A ground-state bootstrap for a spin-½ chain with XXZ, XZ and Z terms

Each site n ∈ ℤ has a spin ½, with Pauli matrices Xₙ, Yₙ, Zₙ, and

H = Σₙ [XₙXₙ₊₁Zₙ₊₂ − 0.5 XₙZₙ₊₁ − Zₙ].

Without a trial state, bound ⟨YₙYₙ₊₂⟩ and the energy per site, e, in every translation-invariant ground state.

Bounds are rounded outwards (lower ones down, upper ones up). Widths and percentages come from the printed bounds.

A ground state is stationary and no local operator A can lower its energy, so ⟨[H, A]⟩ = 0 and ⟨A†[H, A]⟩ ≥ 0. Here

[H, Xₙ] = 2i(−Yₙ − 0.5Xₙ₋₁Yₙ + Xₙ₋₂Xₙ₋₁Yₙ),
[H, Yₙ] = 2i(Xₙ + 0.5Xₙ₋₁Xₙ − 0.5ZₙZₙ₊₁ − Xₙ₋₂Xₙ₋₁Xₙ + Xₙ₋₁ZₙZₙ₊₁ + ZₙXₙ₊₁Zₙ₊₂),
[H, Zₙ] = 2i(0.5YₙZₙ₊₁ − Xₙ₋₁YₙZₙ₊₁ − YₙXₙ₊₁Zₙ₊₂).

A semidefinite program over locally translation-invariant density matrices on four spins gives only ⟨YₙYₙ₊₂⟩ ≥ −1. Each line adds one equation, or the real part of one inequality, rescaled and with its strings translated to the origin. It was picked for its gain and brevity, from up to 12 violated ones tried at that step. Its value at the previous optimum and the program's new bound follow.
- A = 2X₁ + 2iY₁ − Z₁Z₂: ⟨9Z₁ + 8X₁X₂ + 7X₁Z₂ − 17X₁X₂Z₃ − Y₁Y₂Z₃ − 2X₁X₂X₃Z₄ + 2Y₁Y₂X₃Z₄⟩ ≥ 10 (was 0.00), and now ⟨YₙYₙ₊₂⟩ ≥ −0.833.
- A = Z₁X₂ + iZ₁Y₂: ⟨4Z₁ + X₁Z₂ − 4X₁X₂Z₃⟩ ≥ 4 (was 2.32), and now ⟨YₙYₙ₊₂⟩ ≥ −0.471.
- A = Z₁Y₂X₄: ⟨2Z₁X₂X₄ − 2Z₁Y₂Y₄ − Z₁Y₂X₃Y₄ − Z₁Z₂Z₃X₄⟩ = 0 (was 1.02), and now ⟨YₙYₙ₊₂⟩ ≥ −0.395.
- A = Y₁Z₂: ⟨Z₁ − 4X₁Z₂ − X₁X₂Z₃ − Y₁Y₂Z₃ + 2X₁X₂X₃Z₄ + 2Y₁Y₂X₃Z₄⟩ = 0 (was 0.43), and now ⟨YₙYₙ₊₂⟩ ≥ −0.380.

Starting afresh from ⟨YₙYₙ₊₂⟩ ≤ 1:
- A = 2X₁ + 2iY₁ − Z₁Z₂: ⟨9Z₁ + 8X₁X₂ + 7X₁Z₂ − 17X₁X₂Z₃ − Y₁Y₂Z₃ − 2X₁X₂X₃Z₄ + 2Y₁Y₂X₃Z₄⟩ ≥ 10 (was 0.00), and now ⟨YₙYₙ₊₂⟩ ≤ 0.845.
- A = Z₁X₂ + iZ₁Y₂: ⟨4Z₁ + X₁Z₂ − 4X₁X₂Z₃⟩ ≥ 4 (was 2.54), and now ⟨YₙYₙ₊₂⟩ ≤ 0.676.
- A = Z₁Y₂X₄: ⟨2Z₁X₂X₄ − 2Z₁Y₂Y₄ − Z₁Y₂X₃Y₄ − Z₁Z₂Z₃X₄⟩ = 0 (was −1.43), and now ⟨YₙYₙ₊₂⟩ ≤ 0.599.
- A = Y₁Z₂: ⟨Z₁ − 4X₁Z₂ − X₁X₂Z₃ − Y₁Y₂Z₃ + 2X₁X₂X₃Z₄ + 2Y₁Y₂X₃Z₄⟩ = 0 (was 0.79), and now ⟨YₙYₙ₊₂⟩ ≤ 0.575.

Starting afresh from e ≤ 1.267:
- A = X₁X₂ + iY₁X₂ − Y₁Y₂: ⟨2X₁ − 20Z₁ − 4X₁X₂ − 5X₁Z₂ + 8Z₁Z₂ − 2X₁Z₃ + 12X₁X₂Z₃ + 2X₁Z₂Z₃ + 4X₁X₂Z₄ − 4X₁X₂Z₃Z₄⟩ ≤ −8 (was 32.63), and now e ≤ 0.008.
- A = X₂ + 2Z₁X₂ + 2iZ₁Y₂: ⟨10Z₁ + 5X₁Z₂ + 8Z₁Z₂ − 18X₁X₂Z₃⟩ ≥ 16 (was −7.52), and now e ≤ −0.647.
- A = Z₁X₂ + iZ₁Y₂: ⟨4Z₁ + X₁Z₂ − 4X₁X₂Z₃⟩ ≥ 4 (was 2.45), and now e ≤ −0.922.

The state may be averaged over complex conjugation and over the Pauli strings that commute with H, which settles many equations. With the remaining ones that fit the window (for single strings A within it), and the inequalities of all A on k adjacent spins, the bounds are as follows. Widths are those of e, relative to the estimate |e| ≈ 1.24804 from the trial state below.

spins | k | equations | ⟨YₙYₙ₊₂⟩ | e | width / |e| | time
3 | 1 | 1 | −1 to 1 | −1.394 to 0.001 | 112% | 0.06 s
4 | 2 | 8 | −0.265 to 0.405 | −1.267 to −1.031 | 19% | 0.1 s
5 | 3 | 36 | 0.046 to 0.070 | −1.248586 to −1.236 | 1.0% | 2 s
6 | 3 | 153 | 0.053 to 0.066 | −1.248586 to −1.2395 | 0.73% | 27 s

A matrix-product state of bond dimension 32 has ⟨YₙYₙ₊₂⟩ = 0.0576 and proves e ≤ −1.24804. On five spins:

conditions | ⟨YₙYₙ₊₂⟩
equations only | −0.740 to 0.790
equations, k = 1 | −0.551 to 0.570
equations, k = 2 | −0.120 to 0.198
equations, k = 3 | 0.046 to 0.070
e ≤ −1.24804 only | 0.039 to 0.085
equations, k = 3, e ≤ −1.24804 | 0.0562 to 0.0637

The interval from commutators, of width 0.024, is 1.9 times narrower than the one from the trial energy, of width 0.046. On five spins positivity alone gives e ≥ −1.248665, and commutators raise that to −1.248586, closing about 13% of its gap to −1.24804. Without a trial state, the best bounds are 0.053 ≤ ⟨YₙYₙ₊₂⟩ ≤ 0.066 and −1.248586 ≤ e ≤ −1.2395. They come from the first table's row for six spins. The programs' certificates are not printed.